The low levels of Li₄H₃¹⁴⁺ as a piece of the triangular lattice

Nuclei 1–7, of charges 3, 1, 3, 1, 3, 1, 3, are fixed in the xy plane at (0,2), (1,1), (2,0), (2,2), (2,4), (3,3) and (4,2), with x in units of 0.3 and y in units of 0.3√3. An electron in ℝ³, at distances r₁, …, r₇ from them, has H = −½Δ − 3/r₁ − 1/r₂ − 3/r₃ − 1/r₄ − 3/r₅ − 1/r₆ − 3/r₇ in atomic units. Which levels lie below −9.245, and in what order?

Bounds are rounded outwards (lower ones down, upper ones up). Gaps come from the printed bounds.

The point group C₂h makes the sites within {1,7}, {2,6} and {3,5} equivalent. Its 4 symmetry sectors are named here by a function that belongs to each, about the centroid, (s) being the invariant one. The second level of (s) is called 2(s). One s orbital on each of the 7 sites spans 4×(s) and 3×(x), and the 21 p orbitals span 6×(s), 8×(x), 4×(z) and 3×(xz).

The table gives the distances Rᵢⱼ and, from their unrounded values, the potential of the other charges Zⱼ and ⟨H⟩ (rounded up) in each nucleus's own 1s orbital.
site | to 1 | to 2 | to 3 | to 4 | to 5 | to 6 | to 7 | Σ Zⱼ/Rᵢⱼ | 1s energy
1 | 0 | 0.6 | 1.2 | 0.6 | 1.2 | 1.04 | 1.2 | 11.8 | −16.0
2 | 0.6 | 0 | 0.6 | 0.6 | 1.59 | 1.2 | 1.04 | 17.3 | −11.0
3 | 1.2 | 0.6 | 0 | 1.04 | 2.08 | 1.59 | 1.2 | 9.70 | −14.0
4 | 0.6 | 0.6 | 1.04 | 0 | 1.04 | 0.6 | 0.6 | 19.1 | −11.7

By Birman–Schwinger, the levels below −(4.3)²/2 are as many as the eigenvalues above 4.3 of Σ ZᵢPᵢₙ/n, where Zᵢ is site i's charge and Pᵢₙ projects on its shell n of Sturmians (hydrogen orbitals with exponent 4.3) in the inner product of −½Δ + 9.245. Past shell N, replacing 1/n by 0 can only lower that count, and by 1/(N+1) only raise it. The larger count is finite once 15/(N+1) < 4.3, from N = 3 on. Interval arithmetic gives these numbers of levels in each sector, and of states in all:
N | (s) | (x) | (z) | others | states | time
2 | ≥1 | ≥0 | ≥0 | ≥0 | ≥1 | 6 ms
3 | 1–8 | 2–8 | 0–2 | 0–2 | 3–20 | 20 ms
4 | 2–5 | 2–4 | 1 | 0–1 | 5–11 | 20 ms
6 | 4 | 2–3 | 1 | 0 | 7–8 | 60 ms
8 | 4 | 3 | 1 | 0 | 8 | 0.2 s
So exactly 8 states, not counting spin, lie below −9.245.

Moving the exponent from 4.3 until a count changes encloses each level E.
level | N=4 (0.1 s) | N=8 (0.6 s) | N=11 (3.9 s) | functions | last gap/(−E)
1(s) | [−18.7, −16.4] | [−18.11, −17.96] | [−18.075, −18.018] | 1004 | 0.3%
2(s) | [−15.8, −10.0] | [−13.78, −13.13] | [−13.64, −13.39] | 1004 | 2%
3(s) | [−12.4, −7.6] | [−10.69, −10.41] | [−10.622, −10.534] | 1004 | 0.8%
4(s) | [−10.7, −6.9] | [−9.95, −9.82] | [−9.927, −9.899] | 1004 | 0.3%
1(x) | [−16.8, −12.7] | [−15.64, −15.33] | [−15.57, −15.44] | 998 | 0.8%
2(x) | [−16.4, −12.1] | [−14.91, −14.53] | [−14.83, −14.68] | 998 | 1%
3(x) | [−11.9, −5.8] | [−9.94, −9.26] | [−9.80, −9.57] | 998 | 2%
1(z) | [−11.6, −10.0] | [−11.365, −11.334] | [−11.3602, −11.3542] | 770 | 0.05%
Of 19 pairs of levels in different sectors, these columns order 7, 18 and 19. N = 11 proves 1(s) < 1(x) < 2(x) < 2(s) < 1(z) < 3(s) < 4(s) < 3(x).

The first excitation, to 1(x), costs between 2.44 and 2.64.

With all lengths times 2, N = 11 gives 1(s) in [−10.87, −10.54], 1(x) in [−10.65, −10.20], 2(x) in [−9.83, −9.13], 2(s) in [−9.81, −9.06], 1(z) in [−7.131, −7.117], 3(s) in [−8.58, −8.23], 4(s) in [−7.12, −6.99] and 3(x) in [−7.93, −7.61]. So on the way 1(z) crosses 3(s), 1(z) crosses 3(x) and 4(s) crosses 3(x).